Two-sided bounds on the π ionization energies of isoxazole

Isoxazole, C₃H₃NO, is the planar ring O–N–CH–CH–CH, numbered 1 to 5 in that order. The ring atoms lie on a circle in the yz plane, with z pointing from its centre to O1 and numbers increasing from +z towards +y, and outside bonds are radial. It has O1–N2 = 1.38, N2–C3 = 1.31, C3–C4 = 1.43, C4–C5 = 1.37, C5–O1 = 1.33 and C–H = 1.09 Å. Ĥ is the Coulomb Hamiltonian of 6 π electrons (30 more are frozen) in 5 orbitals: π₁² π₂² π₃² of Hartree–Fock (RHF) in cc-pVDZ, and the 2 virtual π combinations closest to the STO-3G space. Its rounded integrals define a finite-basis problem, not the continuum one. Energies are in eV, with totals counted from E(RHF) = −244.600 Eh. The Fock levels are π₁ −17.99 (57% on O1), π₂ −11.66 (40% on C3), π₃ −9.88 (37% on C4), π₄ 5.74 (32% on C5) and π₅ 8.99 (38% on C4). Percentages are uncertified weights of orbitals on atoms and, below, of vectors in excitations i → a of the RHF determinant (only the largest are listed).

ψ is the lowest of 50 ¹A′ states (in Cs). Bound the vertical ionization energies I₁ ≤ I₂ ≤ …, counted within each symmetry, to ²A″ states of C₃H₃NO⁺ in the same orbitals, with trial spaces of up to n + 1 holes and n particles (1h, 2h1p, …) and sharp floors under higher levels. Bounds are rounded outwards. Widths are taken from the printed bounds; other table entries, intermediate steps and diagnostics use unrounded values.

As exceptions, the intervals for I + ε and comparisons between bounds come from the printed numbers. In the tables, the Ritz value θ₁ is an upper bound, and so is rounded up.

A converged Temple bound fixes ψ's energy at −1.4403. Counted from there, Ritz values θ_j are upper bounds on I_j. Let W be the Gram matrix of their residuals, with W₁₁ = σ₁². Let β_m be level m + 1, rounded down after an untimed diagonalization and proved by a Cholesky factorization, so that I_(m+1) ≥ β_m. If θ_m < β_m, the eigenvalues of the m×m matrix θ_j δ_jk − W_jk/√((β_m − θ_j)(β_m − θ_k)) are lower bounds on I₁ to I_m (Lehmann; Temple for m = 1).

²A″ has 75 states, beginning with 92% π₃ hole, 89% π₂ hole, 49% π₁ hole and 40% π₃² → π₄, and β₁ = 11.41, β₂ = 15.43 and β₃ = 17.88. The bare π₃ hole has θ = 9.884 + 1.440, and 32% of its variance is from 2h1p terms; its largest part is 19% π₂² π₃ → π₄². At 3h2p, θ₁ = 9.971, θ₂ = 11.454, W₁₁ = 1.238, W₂₂ = 1.680 and |W₁₂| = 0.1459. Temple gives I₁ ≥ 9.971 − 1.238/(11.41 − 9.971) ≈ 9.11. For m = 2 the diagonal is 9.971 − 1.238/5.459 = 9.74 and 11.454 − 1.680/3.976 = 11.03, and the coupling 0.1459/√(5.459×3.976) = 0.0313, so I₁ ≥ 9.74 and I₂ ≥ 11.03.
space | size | ms | θ₁ | σ₁ | I₁ ≥ (m = 1) | I₁ ≥ (m = 2) | I₁ ≥ (m = 3) | I₂ without β₁ | I₃ without β₂
1h | 3 | 0.9 | 11.33 | 5.18 | −302 | −0.69 | – | [4.94, 13.11] | ≤ 19.44
2h1p | 21 | 0.8 | 10.75 | 4.41 | −18.34 | 5.26 | 2.35 | [7.78, 12.28] | [9.18, 16.50]
3h2p | 54 | 1 | 9.98 | 1.11 | 9.11 | 9.74 | 9.80 | [11.17, 11.46] | [13.90, 15.55]
4h3p | 72 | 1 | 9.945 | 0.548 | 9.739 | 9.889 | 9.906 | [11.347, 11.422] | [15.10, 15.46]
At 2h1p, m = 2 is 5.3 times as tight as Temple.

The best bounds, including those from β, compare with Koopmans' theorem (ε is the Fock level, as rounded) as follows, for the distinct tabulated levels enclosed to within 2 eV:
state | largest part | I | width/I | Koopmans' −ε | I + ε
1 ²A″ | 92% π₃ hole | [9.906, 9.945] | 0.39% | 9.88 | [0.026, 0.065]
2 ²A″ | 89% π₂ hole | [11.41, 11.422] | 0.11% | 11.66 | [−0.250, −0.238]
3 ²A″ | 49% π₁ hole | [15.43, 15.46] | 0.19% | – | –